Ground-state bootstrap of a Kerr oscillator and one linear mode with three-photon driving

Bosonic modes a and b have, with no cut-off on the number of quanta,
  H = a†²a² + a†a + 0.25(a†³ + a³) + b†b − 0.5(a†b + b†a).
Bound its lowest eigenvalue E₀ on both sides.

Bounds, including derived ones, are rounded outwards (lower ones down, upper ones up). Widths and growth factors come from the printed numbers, and keep two significant digits.

H conserves a†a + b†b modulo 3. Means are taken in a ground state, averaged over all phase rotations that fix H and complex conjugation, so they are real. The equations of motion are
  [a, H] = 2a†a² + 0.75a†² + a − 0.5b
  [b, H] = −0.5a + b
Stationarity, ⟨[O, H]⟩ = 0, gives
  O = a†b: −2⟨a†b†a²⟩ − 0.75⟨a²b⟩ − 0.5⟨a†a⟩ + 0.5⟨b†b⟩ = 0
  O = a³: 6⟨a†a⁴⟩ + 2.25⟨a†²a²⟩ + 9⟨a³⟩ − 1.5⟨a²b⟩ + 4.5⟨a†a⟩ + 1.5 = 0
No operator lowers the ground energy, so ⟨O†[H, O]⟩ ≥ 0:
  O = a: −2⟨a†²a²⟩ − 0.75⟨a³⟩ − ⟨a†a⟩ + 0.5⟨b†a⟩ ≥ 0
  O = a†: 2⟨a†²a²⟩ + 0.75⟨a³⟩ + 5⟨a†a⟩ − 0.5⟨b†a⟩ + 1 ≥ 0
  O = b: 0.5⟨b†a⟩ − ⟨b†b⟩ ≥ 0
  O = b†: −0.5⟨b†a⟩ + ⟨b†b⟩ + 1 ≥ 0
  O = a†a: −2.25⟨a³⟩ + 0.5⟨b†a⟩ ≥ 0
  O = a†b: 2⟨a†²b†a²b⟩ + 0.75⟨b†a³b⟩ + 0.5⟨a†b†a²⟩ + 4⟨a†b†ab⟩ − 0.5⟨b†²ab⟩ + 0.5⟨b†a⟩ ≥ 0

For a short certificate, H equals −0.0441585 + Σ v†Gv, where the positive pivots of G's Gaussian elimination show that it is a sum of squares:
  v = (a², b†, a†), G = [0.994022, 0.02917, 0.17604; 0.02917, 0.0009425, 0.0052; 0.17604, 0.0052, 0.03126], pivots ≈ 0.99, 8.6×10⁻⁵, 7.0×10⁻⁵
    v†Gv = 0.994022a†²a² + 0.17604(a†³ + a³) + 0.02917(a†²b† + a²b) + 0.03126a†a + 0.0052(a†b + b†a) + 0.0009425b†b + 0.0322025
  v = (b, a†², a), G = [0.9990575, −0.02917, −0.5052; −0.02917, 0.005978, 0.07396; −0.5052, 0.07396, 0.944828], pivots ≈ 1.0, 0.0051, 0.0055
    v†Gv = 0.005978a†²a² + 0.07396(a†³ + a³) − 0.02917(a†²b† + a²b) + 0.96874a†a − 0.5052(a†b + b†a) + 0.9990575b†b + 0.011956
So E₀ ≥ −0.0441585.

By themselves, squares O†O with O above weight 2 add nothing, since their leading terms can't cancel. They count in the rows that impose both ⟨O†O⟩ ≥ 0 and ⟨O†[H, O]⟩ ≥ 0. The weights are 1 for a and 2 for b. The table has the least and greatest ⟨H⟩ that the constraints allow, for all O up to a weight, from exactly checked semidefinite duals. The width between them is relative to 0.0433, the best upper bound's gain over the best coherent state, whose energy is about 0.

constraints | free moments | lower | upper | width | seconds
squares only | 6 | −0.04391 | none | — | 0.02
both, weight 2 | 7 | −0.04391 | −0.0337 | 0.24 | 0.05
both, weight 3 | 15 | −0.04368 | −0.0387 | 0.12 | 0.3
both, weight 4 | 26 | −0.04328362 | −0.0432822 | 3.3×10⁻⁵ | 0.2
both, weight 5 | 41 | −0.0432834580 | −0.0432834577 | 6.9×10⁻⁹ | 0.5

A trial state with 30 oscillator states a mode gives E₀ ≤ −0.0432834579. With constraints left out at weight 4, each bound's distance from the opposite end of the best interval, [−0.0432834580, −0.0432834579], grows by the factor in brackets:

restriction | lower | upper
O above weight 2 only annihilates | −0.04391 (×3900) | −0.0376 (×4500)
O above weight 2 has at most one creation operator | −0.043299 (×96) | −0.04317 (×90)
no O above weight 2 mixes modes | −0.043304 (×130) | −0.04269 (×470)
⟨O†O⟩ only to weight 3 | −0.043321 (×230) | −0.04305 (×190)

With ⟨H⟩ at most the trial state's energy, the constraints bound other means, beside uncertified values.

mean of | certified at weight 4 | an optimum with squares only
a†a | [0.01549, 0.01550] | 0.015
b†b | [0.0002457, 0.0002472] | 0.00042
a†²a² | [0.03113, 0.03114] | 0.033
a†b + b†a | [0.003669, 0.003671] | 0.0051
a†b†ab | [0.0004335, 0.0004342] | not fixed

The vacuum gives E₀ ≤ 0. On the Fock states |0, 0⟩, |2, 1⟩, |3, 0⟩,
  H = [0, 0, 0.25√6; 0, 5, −0.5√3; 0.25√6, −0.5√3, 9],
and the vector (1, −0.01, −0.07) gives E₀ ≤ −0.0421. The covariance of a†a and b†b is positive, in [0.0004296, 0.0004304].